Temple and Schur bounds for Mn₃Cr as an open chain of 4

Site 1 is Cr³⁺ (s = 3/2); sites 2, 3, 4 are Mn²⁺ (s = 5/2). H = Σ J Sᵢ·Sⱼ over 3 bonds (model values, cm⁻¹):
J = 5 on 1–2
J = 2 on 2–3, 3–4
Bound E(S), the lowest energy of total spin S, and find the ground state's spin.

Bounds are rounded outwards (lower ones down, upper ones up), and the squared elements w and the terms of Schur's sum are rounded up. Errors and differences come from the printed numbers.

With S(…) summing spins, H is H₀ = 5 S₁·S₂ + 2 S(1,2,4)·S₃ plus V = −2 S₁·S₃. If S(1,2) and S(1,2,4) have spins a and b, H₀ has Kambe's levels ε = 2.5 a(a+1) − b(b+1) + S(S+1) − 40. Also −2 S₁·S₃ ≥ −2×(3/2)×(5/2) = −7.5.

By Weyl, a sector's nth level is at least its nth ε − 7.5; ρ is this bound for n = 2. Its first Kambe state has ⟨H⟩ = η ≥ E, where each bond of V adds J × projection factors × the dot product of the groups it joins. V's squared elements w to other states follow from 6j symbols, and only nonzero ones are listed. Temple gives E ≥ η − Σw/(ρ − η) if η < ρ. The Schur complement gives E ≥ L if L < ρ and Σ w/(ε − 7.5 − L) ≤ η − L.

S = 1, 12 multiplets: (a, b) = (1, 7/2) at ε = −48.75, (1, 5/2) at −41.75, (2, 7/2) at −38.75, (1, 3/2) at −36.75, …
  η = −48.75 − 2×(−3/14)×(−45/4) = −375/7, between −53.572 and −53.571, and ρ = −49.25.
  To (1, 5/2) at −41.75: w = 2²×75/196 < 1.531
  To (2, 7/2) at −38.75: w = 2²×2025/448 < 18.09
  To (2, 5/2) at −31.75: w = 2²×5/56 < 0.3572
  Temple: E ≥ −53.572 − 19.9782/4.321 ≥ −58.20, worse than Weyl's −56.25.
  Schur: L = −55.74 works, as 1.531/6.49 + 18.09/9.49 + 0.3572/16.49 ≤ 0.236 + 1.907 + 0.022 = 2.165 ≤ 2.168.

S = 2, 17 multiplets: (a, b) = (1, 7/2) at ε = −44.75, (2, 9/2) at −43.75, (1, 5/2) at −37.75, (2, 7/2) at −34.75, …
  η = −44.75 − 2×(−3/14)×(−37/4) = −341/7, between −48.715 and −48.714, and ρ = −51.25.
  To (2, 9/2) at −43.75: w = 2²×35/16 = 8.75
  To (1, 5/2) at −37.75: w = 2²×405/392 < 4.133
  To (2, 7/2) at −34.75: w = 2²×1369/448 < 12.23
  To (2, 5/2) at −27.75: w = 2²×27/112 < 0.9643
  Temple fails, as η ≥ ρ.
  Schur: L = −53.78 works, as 8.75/2.53 + 4.133/8.53 + 12.23/11.53 + 0.9643/18.53 ≤ 3.459 + 0.485 + 1.061 + 0.053 = 5.058 ≤ 5.065. Weyl's −52.25 is better.

S = 0, 4 multiplets: (a, b) = (1, 5/2) at ε = −43.75, (2, 5/2) at −33.75, (3, 5/2) at −18.75, (4, 5/2) at 1.25.
  η = −43.75 − 2×(−3/35)×(−35/4) = −45.25, and ρ = −41.25.
  To (2, 5/2) at −33.75: w = 2²×42/5 = 33.6
  Temple: E ≥ −45.25 − 33.6/4 ≥ −53.65, worse than Weyl's −51.25.
  Schur: L = −49.39 works, as 33.6/8.14 ≤ 4.128 ≤ 4.14.

Diagonalization certifies −54.75972 ≤ E(1) ≤ −54.75971. Errors from that upper end, relative to η − E ≈ −53.571 + 54.75971 = 1.18871, with Schur and Ritz keeping the lowest Kambe states exactly:
  Weyl: ≥ −56.25 (125%)
  Temple: ≥ −58.20 (289%)
  1 state: ≥ −55.74 (82%), ≤ −53.571 (100%)
  2 states: ≥ −55.57 (68%), ≤ −53.71 (88%)
  3 states: ≥ −54.799 (3.3%), ≤ −54.700 (5.0%)
  5 states: ≥ −54.773 (1.1%), ≤ −54.734 (2.2%)
  9 states: ≥ −54.75975 (<0.01%), ≤ −54.75963 (<0.01%)
Second-order perturbation theory, −53.571 − 1.531/7 − 18.09/10 − 0.3572/17 ≈ −55.62, is too low by 72% of η − E.

For other spins Weyl gives E(3) ≥ −46.25 from (1, 7/2), E(4) ≥ −38.25 from (1, 7/2), E(5) ≥ −28.25 from (1, 7/2), and no less for the rest. So S = 1 is lowest, by between −52.25 + 54.75971 = 2.50971 and −48.714 + 54.75972 = 6.04572 cm⁻¹.